Temple's bound for HeH₃⁴⁺ as a centred triangle

Nucleus 1 (charge 2) is at (0,0,0); nuclei 2–4 (charge 1) are at height z = 0, 3 from the z axis, at azimuths 0°, 120° and 240°. They are held fixed. An electron in ℝ³, at distances r₁, …, r₄ from them, has H = −½Δ − 2/r₁ − 1/r₂ − 1/r₃ − 1/r₄ in atomic units. We enclose its ground energy E from a trial function's mean ⟨H⟩ and variance σ².

Bounds are rounded outwards (lower ones down, upper ones up), and gaps come from the printed numbers. Each basis's ⟨H⟩ and Eckart's numerator are rounded up, and ρ and Eckart's denominator down.

The point group D₃h makes the sites within {2–4} equivalent. The distances, which the sums use unrounded, are
site | to 1 | to 2 | to 3 | to 4 | others' charge/distance, summed | ⟨H⟩ in its 1s orbital
1 | 0 | 3 | 3 | 3 | 1.00 | −3.00
2 | 3 | 0 | 5.20 | 5.20 | 1.05 | −1.54

The ground state has no node, so the group leaves it unchanged, and all trial functions below are invariant too. If ρ is at most the next level of that symmetry, then ⟨(H−E)(H−ρ)⟩ ≥ 0, so E ≥ ⟨H⟩ − σ²/(ρ − ⟨H⟩) once ⟨H⟩ < ρ. Birman–Schwinger with N Sturmian shells on each of the 4 sites and a bounded tail certifies these floors under the first three such levels:
N | lowest | second | third | time
2 | −4.51 | −2.73 | −2.06 | 20 ms
4 | −3.42 | −1.81 | −1.44 | 20 ms
6 | −3.15 | −1.66 | −1.21 | 30 ms
8 | −3.08 | −1.62 | −1.14 | 50 ms
12 | −3.03 | −1.60 | −1.11 | 0.1 s
20 | −3.008 | −1.590 | −1.093 | 3.2 s
So take ρ = −1.59.

As a first trial function u, add up
3e^(−0.4r₁²) + 10e^(−2r₁²) + 7e^(−12r₁²).
With T = −½Δ and V = T − H, normalized u has ⟨T⟩ = 1.85, ⟨V⟩ = 4.82, ‖Tu‖² = 12.525, 2⟨Tu,Vu⟩ = 36.853 and ⟨V²⟩ = 36.596. So ⟨H⟩ is in [−2.98, −2.97] and σ² = ‖Hu‖² − ⟨H⟩² ≈ 12.525 − 36.853 + 36.596 − 8.863, from unrounded integrals, is at most 3.41, which gives E ≥ −2.98 − 3.41/1.38 ≥ −5.46.

Now give each site Gaussians with exponents 0.1×2.5ʲ, j = 0–31 for s, 1–10 for p, 1–6 for d and 2–4 for f, and keep their combinations of that symmetry; the interval integrals take 5.0 s. Temple uses the Ritz vector, and Lehmann's bound is Temple's maximized over the basis, which grows in j or in angular momentum, whichever gives the smaller σ². The split is the percentage of σ² within 0.06 of a site, from 0.06 to 0.6, and beyond 0.6 (uncertified).
basis | size | ⟨H⟩ | σ² ≤ | split | Temple | Lehmann | its gap/(−E)
s, j≤3 | 8 | −2.829 | 4.08 | 40/53/7 | −6.13 | −3.71 | 29%
s, j≤6 | 14 | −2.995 | 2.88 | 88/12/<1 | −5.05 | −3.46 | 15%
s, j≤10 | 22 | −3.000 | 0.571 | 99/1/<1 | −3.41 | −3.19 | 6.3%
s, j≤15 | 32 | −3.0002 | 0.0609 | 98/<1/2 | −3.044 | −3.039 | 1.3%
s, j≤20 | 42 | −3.00023 | 0.00737 | 83/1/16 | −3.0055 | −3.0053 | 0.17%
s, j≤25 | 52 | −3.00023 | 0.00194 | 33/5/62 | −3.0017 | −3.0014 | 0.039%
s, j≤31 | 64 | −3.000236 | 0.00136 | 5/7/88 | −3.00121 | −3.00093 | 0.023%
sp, j≤31 | 74 | −3.000426 | 0.000918 | 7/7/86 | −3.00108 | −3.00090 | 0.016%
spd, j≤31 | 92 | −3.000602 | 0.000210 | 23/11/66 | −3.00076 | −3.00073 | 0.0043%
spdf, j≤31 | 101 | −3.0006170 | 9.39×10⁻⁵ | 45/10/45 | −3.000684 | −3.000678 | 0.0020%
In the last row Temple's bound is 9.39×10⁻⁵/1.41 ≈ 6.7×10⁻⁵ under ⟨H⟩, and beats the Sturmian floor −3.008.

Raising the top exponent from 954 to 93132 divides σ² by 9.4 and lifts Temple's bound by 0.37, while the unrounded ⟨H⟩ moves by 2×10⁻⁵. A missing cusp costs variance in proportion to (charge × ψ)² at the site. The best ψ has |ψ| = 1.6 at {1} and |ψ| = 0.012 at {2–4}, which, counting every site, predicts shares of 100% and <1%; within 0.06 of the sites, the row s, j≤10 has 100% and <1%. In the row s, j≤6, Lehmann's vector cuts Temple's error, measured from −3.0006170, 4.5-fold although only 24% of it is the wanted state; 73% is the last row's second Ritz state, at −1.59.

Leaving out some of the 101 functions moves the two unrounded bounds as follows:
left out | ⟨H⟩ rises by | Lehmann falls by
j>10 | 2.3×10⁻⁵ | 0.097
exponents up to 0.25 | 0.0014 | 0.00063
p | 3.3×10⁻⁵ | 4.0×10⁻⁵
d | 0.00017 | 0.00016
f | 1.4×10⁻⁵ | 4.9×10⁻⁵
those on {1} | 0.89 | 0.18
those on {2–4} | 0.00017 | 0.00012

With ρ = −2.73 from N = 2, Temple's last gap would be 0.00035 in place of 6.7×10⁻⁵. Lehmann's method with two levels under ρ = −1.1 gives E ≥ −3.000662. Its floor for the second level of this symmetry, with the second Ritz value, puts that level in [−1.58645, −1.58621], which is [1.41416, 1.41446] above E. By Eckart's inequality, at most (⟨H⟩ − E)/(ρ − E) ≤ 4.5×10⁻⁵/1.41 ≤ 3.2×10⁻⁵ of the last Ritz vector's squared norm lies outside the true state. Altogether −3.000662 ≤ E ≤ −3.000617.